Closed-walk bounds for the Γ-matrix Kitaev model on a five-coordinated tetragonal net, K = (3, 2, 1)

Spins 3/2, each with five anticommuting Hermitian matrices Γ that square to 1, sit on an infinite five-coordinated tetragonal net. Its 3D cell has four sites (A1 to A4), and A4(0,1,1) is A4 shifted by (0,1,1) cells. Each cell's ten bonds form three symmetry classes:
class 1, K₁ = 3: A1–A4, A1–A4(0,1,1), A2–A3(0,1,0), A2–A3(0,0,1) (making chains)
class 2, K₂ = 2: A1–A2, A1–A3(1,0,1), A2–A4(−1,1,0), A3–A4 (making chains)
class 3, K₃ = 1: A1–A4(0,0,1), A2–A3 (making dimers)
A site uses a different Γ for each of its bonds in H = Σ K ΓᵢΓⱼ. Bound the ground-state energy per site, e, without assuming a flux sector.

Bounds are rounded outwards (lower ones down, upper ones up), and any percentage after “over” down. Gaps come from the printed bounds.

Kitaev's mapping turns H into free Majorana fermions with conserved bond signs uᵢⱼ = −uⱼᵢ = ±1. For the best signs, e = −⟨|ε|⟩/2, averaged over the eigenvalues ε of Mᵢⱼ = iKuᵢⱼ. Row sums show |ε| ≤ 11. The moments μₙ = ⟨εⁿ⟩ count closed walks, and odd loops cancel against their reverses. Let w₁, w₂, w₃, w₄, w₅, w₆, w₇ be the mean product of iu around these loops, from −1 (π flux) to 1:
w₁: A1–A2–A3–A4, four squares a cell
w₂: A1–A2–A3(0,1,0)–A4(0,1,0)–A1(0,1,0)–A4(0,1,1), eight hexagons a cell
w₃: A1–A2–A3(0,0,1)–A4(0,0,1)–A2(1,−1,1)–A3(1,0,1), two hexagons a cell
w₄: A1–A2–A3(0,1,0)–A4(0,1,0)–A2(1,0,0)–A3(1,0,1), two hexagons a cell
w₅: A2–A3(0,1,0)–A2(0,1,0)–A3(0,1,1)–A2(0,0,1)–A3(0,0,1), two hexagons a cell
w₆: A1–A2–A3(0,1,0)–A2(0,1,0)–A1(0,1,0)–A4(0,1,1), four hexagons a cell
w₇: A1–A4–A3–A2–A3(0,0,1)–A4(0,0,1), four hexagons a cell
With ΣK² = 27 at A1,
  μ₂ = 27
  μ₄ = 1263 + 96w₁
  μ₆ = 69999 + 12960w₁ + 2592w₂ + 864w₃ + 864w₄ + 486w₅ + 432w₆ + 432w₇
  μ₈ = 4230495 + 1313856w₁ + 435456w₂ + 148608w₃ + 147456w₄ + 80352w₅ + 77184w₆ + 79488w₇ + 265536v
where −1 ≤ v ≤ 1 averages the 164 further loops a cell that 8 steps can trace.

Cauchy–Schwarz gives e ≥ −√μ₂/2 ≥ −2.5981. An even polynomial that touches t = |ε| from above at 4 and 8 uses more:
  180224 + 19200t² − 192t⁴ + t⁶ − 110592t = (t − 4)²(t − 8)²(176 + 24t + t²) ≥ 0.
Averaging gives 110592⟨|ε|⟩ ≤ 526127 − 5472w₁ + 2592w₂ + 864w₃ + 864w₄ + 486w₅ + 432w₆ + 432w₇, which is at most 537269, at w₁ = −1, w₂ = 1, w₃ = 1, w₄ = 1, w₅ = 1, w₆ = 1 and w₇ = 1. So e ≥ −537269/221184 > −2.4291.

For a trial sector, take u = 1 along each bond as listed, but −1 on A1–A4, A2–A3, A1(1,0,0)–A4(1,1,1), A1(1,0,0)–A3(2,0,1) and A2(1,0,0)–A4(0,1,0), repeated by (2,−1,1), (0,1,0) and (0,0,1). Then w₁ = −1, w₂ = 1, w₃ = 1, w₄ = 1, w₅ = 1, w₆ = −1 and w₇ = 1, and this sector has μ₄ = 1167 and μ₆ = 61845. Hölder's inequality gives e ≤ −√(μ₂³/μ₄)/2 ≤ −2.0534, and polynomials under |ε| of degree 8 and 32 give −2.2814 and −2.3790. An uncertified band sum is −2.3820.

Any even polynomial above |ε| on [0, 11] bounds e from below once every loop is given its worst flux. A linear program picks one of each degree, and Sturm's theorem checks it. The last two columns describe the uncertified optimum, and like the gap they use the loop relations.
degree | loop types | e ≥ | with loop relations | relative gap to −2.3790 | touches at t | w₁, w₂, w₃, w₄
2 | 0 | −2.5981 | −2.5981 | 9.2% | 5.2 | –
4 | 1 | −2.5115 | −2.5115 | 5.6% | 4.7, 11.0 | −1
6 | 7 | −2.4255 | −2.4197 | 1.7% | 3.5, 7.5 | −1, 1, 1, 1
8 | 30 | −2.4238 | −2.4110 | 1.3% | 3.3, 7.3, 11.0 | −1, 1, 1, 1
10 | 220 | −2.4238 | −2.3945 | 0.65% | 2.8, 5.8, 8.1 | −1, 1, 1, 1
Loops of types 1 and 2 merge into one of type 6, whose sign is their product. That relation requires −w₁ + w₂ + w₆ ≤ 1. Without the relations, the optimum at degree 6 has w₁ = −1, w₂ = 1 and w₆ = 1, which makes the left side 3.

The best lower bound is the table's entry for degree 10 with loop relations, from a separate polynomial that isn't printed. So −2.3945 ≤ e ≤ −2.3790. At degree 10 with the loop relations, w₁ ≥ −0.49 would force e ≥ −2.3787, so over 74% of those squares have π flux; and w₂ ≤ 0.39 would force e ≥ −2.3788, so over 69% of those hexagons have zero flux; and w₃ ≤ 0.31 would force e ≥ −2.3788, so over 65% of those hexagons have zero flux. Only w₁, w₂ and w₃ were tested in this way.